One electron on the bare nuclei of C₂H₃NO₂ (SMILES CC(=O)N=O)

The 8 nuclei of C₂H₃NO₂ are fixed by this idealized Z-matrix, in bohr and degrees:
C1
C2 C1 2.85
O3 C2 2.3 C1 123
N4 C2 2.8 C1 122 O3 180
O5 N4 2.35 C2 113 C1 0
H6 C1 2.05 C2 110 O3 120
H7 C1 2.05 C2 110 O3 −120
H8 C1 2.05 C2 110 O3 0
One nonrelativistic electron in ℝ³ has H = −½Δ − Σ Zᵢ/rᵢ in atomic units. We enclose the deepest levels of this ion, C₂H₃NO₂³⁷⁺.

Bounds are rounded outwards (lower ones down, upper ones up). Percentages come from the printed numbers.

Near a nucleus Z, the other 7 attract by Φ + U₁ + U₂ + …, where the multipole Uₗ has the angular mean square (Mₗrˡ)²/(2l+1), so M₁ is the field. Its 1s level should be near e = −Z²/2 − Φ. Distances are shown rounded, but all sums use them unrounded.
C1: Φ = 6/2.85 + 8/4.53 + 7/4.94 + 8/5.23 + 3×1/2.05 ≈ 8.278, so e ≈ −26.278. The fields, 0.74 from C2, 0.39 from O3, 0.29 from O5, 0.29 from N4 and 3 more, combine to M₁ = 1.28; M₂ = 0.254 and M₃ = 0.202.
C2: Φ = 6/2.85 + 8/2.3 + 7/2.8 + 8/4.30 + 3×1/4.04 ≈ 10.686, so e ≈ −28.686. The fields, 1.5 from O3, 0.89 from N4, 0.74 from C1, 0.43 from O5 and 3 more, combine to M₁ = 0.418; M₂ = 0.757 and M₃ = 0.406.
O3: Φ = 6/4.53 + 6/2.3 + 7/4.31 + 8/6.33 + 2×1/5.85 + 1/4.80 ≈ 7.371, so e ≈ −39.371. The fields, 1.1 from C2, 0.38 from N4, 0.29 from C1, 0.20 from O5 and 3 more, combine to M₁ = 1.95; M₂ = 0.606 and M₃ = 0.224.
N4: Φ = 6/4.94 + 6/2.8 + 8/4.31 + 8/2.35 + 2×1/5.49 + 1/6.62 ≈ 9.133, so e ≈ −33.633. The fields, 1.4 from O5, 0.77 from C2, 0.43 from O3, 0.25 from C1 and 3 more, combine to M₁ = 1.55; M₂ = 0.669 and M₃ = 0.319.
O5: Φ = 6/5.23 + 6/4.30 + 8/6.33 + 7/2.35 + 2×1/5.24 + 1/7.24 ≈ 7.304, so e ≈ −39.304. The fields, 1.3 from N4, 0.32 from C2, 0.22 from C1, 0.20 from O3 and 3 more, combine to M₁ = 1.89; M₂ = 0.592 and M₃ = 0.231.

Cutting space into disjoint balls and their exterior, with Neumann conditions, lowers every level. For a nucleus alone in a ball of radius d, the slopes of hydrogen's regular s and p solutions at Zd give floors, in units of Z²: O (d = 1) has its first two levels above −0.501×64 and −0.159×64; N (d = 0.8) has its first two levels above −0.503×49 and −0.181×49; C (d = 0.9) has its first two levels above −0.504×36 and −0.183×36; H (d = 0.6) has no level under −2.557. In C2's ball the others attract by at most Σ Z/(distance − 0.9) ≈ 6/1.95 + 8/1.4 + 7/1.9 + 8/3.40 + 3×1/3.14, which rounds up to 15.8. The exterior's potential is harmonic, so it is lowest on some ball's surface. For each ball, here are that attraction, the floors under its first two levels, and the floor under the potential on its surface.
ball | others | first | second | surface
C1 | 11.5 | −29.7 | −18.1 | −18.2
C2 | 15.8 | −34.0 | −22.4 | −22.5
O3 | 10.7 | −42.8 | −20.9 | −18.7
N4 | 12.5 | −37.2 | −21.4 | −21.3
O5 | 10.6 | −42.7 | −20.8 | −18.6
H6 (the worst H) | 11.3 | −13.9 | – | −13.0
So at most 5 levels lie under ρ = −22.5, set by C2's surface, and the ground energy is at least −42.8, against −722 for the united atom.

With that count, Temple's lower bound lies about σ²/(−22.5 − e) under the energy of a trial function with variance σ². A plain 1s has σ² ≈ M₁²/Z² + 9M₂²/2Z⁴ + 45M₃²/Z⁶. The factor 1 + Σ Uₗ(1/(lZ²) + r/((l+1)Z)), over l ≤ L, cancels those multipoles and gains about 9M₁²/4Z⁴ + 15M₂²/2Z⁶ + 525M₃²/8Z⁸.
C1: σ² ≈ 1.28²/36 + 0.254²/288 + 0.202²/1037 ≈ 0.046, and with every remainder bounded it is at most 0.047, costing 0.047/3.78 = 0.012. Polarizing gains 0.0028 + 1.0×10⁻⁵ + 1.6×10⁻⁶, and leaves σ² ≤ 0.00054, 0.00015, 9.0×10⁻⁵ for L = 1, 2, 3.
C2: σ² ≈ 0.418²/36 + 0.757²/288 + 0.406²/1037 ≈ 0.0070, and with every remainder bounded it is at most 0.0072, costing 0.0072/6.19 = 0.0012. Polarizing gains 0.00030 + 9.2×10⁻⁵ + 6.4×10⁻⁶, and leaves σ² ≤ 0.0023, 0.00023, 2.9×10⁻⁵ for L = 1, 2, 3.
O3: σ² ≈ 1.95²/64 + 0.606²/910 + 0.224²/5825 ≈ 0.060, and with every remainder bounded it is at most 0.060, costing 0.060/16.9 = 0.0036. Polarizing gains 0.0021 + 1.1×10⁻⁵ + 2.0×10⁻⁷, and leaves σ² ≤ 0.00060, 4.9×10⁻⁵, 3.6×10⁻⁵ for L = 1, 2, 3.
N4: σ² ≈ 1.55²/49 + 0.669²/534 + 0.319²/2614 ≈ 0.050, and with every remainder bounded it is at most 0.051, costing 0.051/11.1 = 0.0046. Polarizing gains 0.0023 + 2.9×10⁻⁵ + 1.2×10⁻⁶, and leaves σ² ≤ 0.00094, 9.8×10⁻⁵, 4.6×10⁻⁵ for L = 1, 2, 3.
O5: σ² ≈ 1.89²/64 + 0.592²/910 + 0.231²/5825 ≈ 0.056, and with every remainder bounded it is at most 0.057, costing 0.057/16.8 = 0.0034. Polarizing gains 0.0020 + 1.0×10⁻⁵ + 2.1×10⁻⁷, and leaves σ² ≤ 0.00056, 4.5×10⁻⁵, 3.2×10⁻⁵ for L = 1, 2, 3.

Lehmann's method treats the 5 functions together: if (H−λ)(H−ρ) is negative on the span of m of them, m levels lie between λ and ρ. Terms between sites are bounded by Cauchy–Schwarz. This and Ritz's upper bounds take 0.5 s of interval arithmetic. The table has each level's enclosure without polarization, its widths before rounding as L grows, and the best enclosure.
level | near | L=0 | widths at L=1, 2, 3 | best | width/Φ
1 | O3 | [−39.3743, −39.3707] | 4×10⁻⁵, 3×10⁻⁶, 2×10⁻⁶ | [−39.372826, −39.372823] | 4×10⁻⁵%
2 | O5 | [−39.3069, −39.3035] | 3×10⁻⁵, 2×10⁻⁶, 2×10⁻⁶ | [−39.305501, −39.305498] | 4×10⁻⁵%
3 | N4 | [−33.6375, −33.6329] | 8×10⁻⁵, 8×10⁻⁶, 4×10⁻⁶ | [−33.635266, −33.635261] | 5×10⁻⁵%
4 | C2 | [−28.6871, −28.6858] | 0.0004, 4×10⁻⁵, 5×10⁻⁶ | [−28.686245, −28.686238] | 7×10⁻⁵%
5 | C1 | [−26.291, −26.278] | 0.0001, 4×10⁻⁵, 2×10⁻⁵ | [−26.28103, −26.28100] | 0.0004%

The O levels spread over at least 0.0673, from O3 up to O5. The C levels spread over at least 2.40, from C2 up to C1. To more digits C1's e is in [−26.2781228, −26.2781227], so level 5 lies between 0.00287 and 0.00291 below it. The balls' −42.8 was 8.7% too low.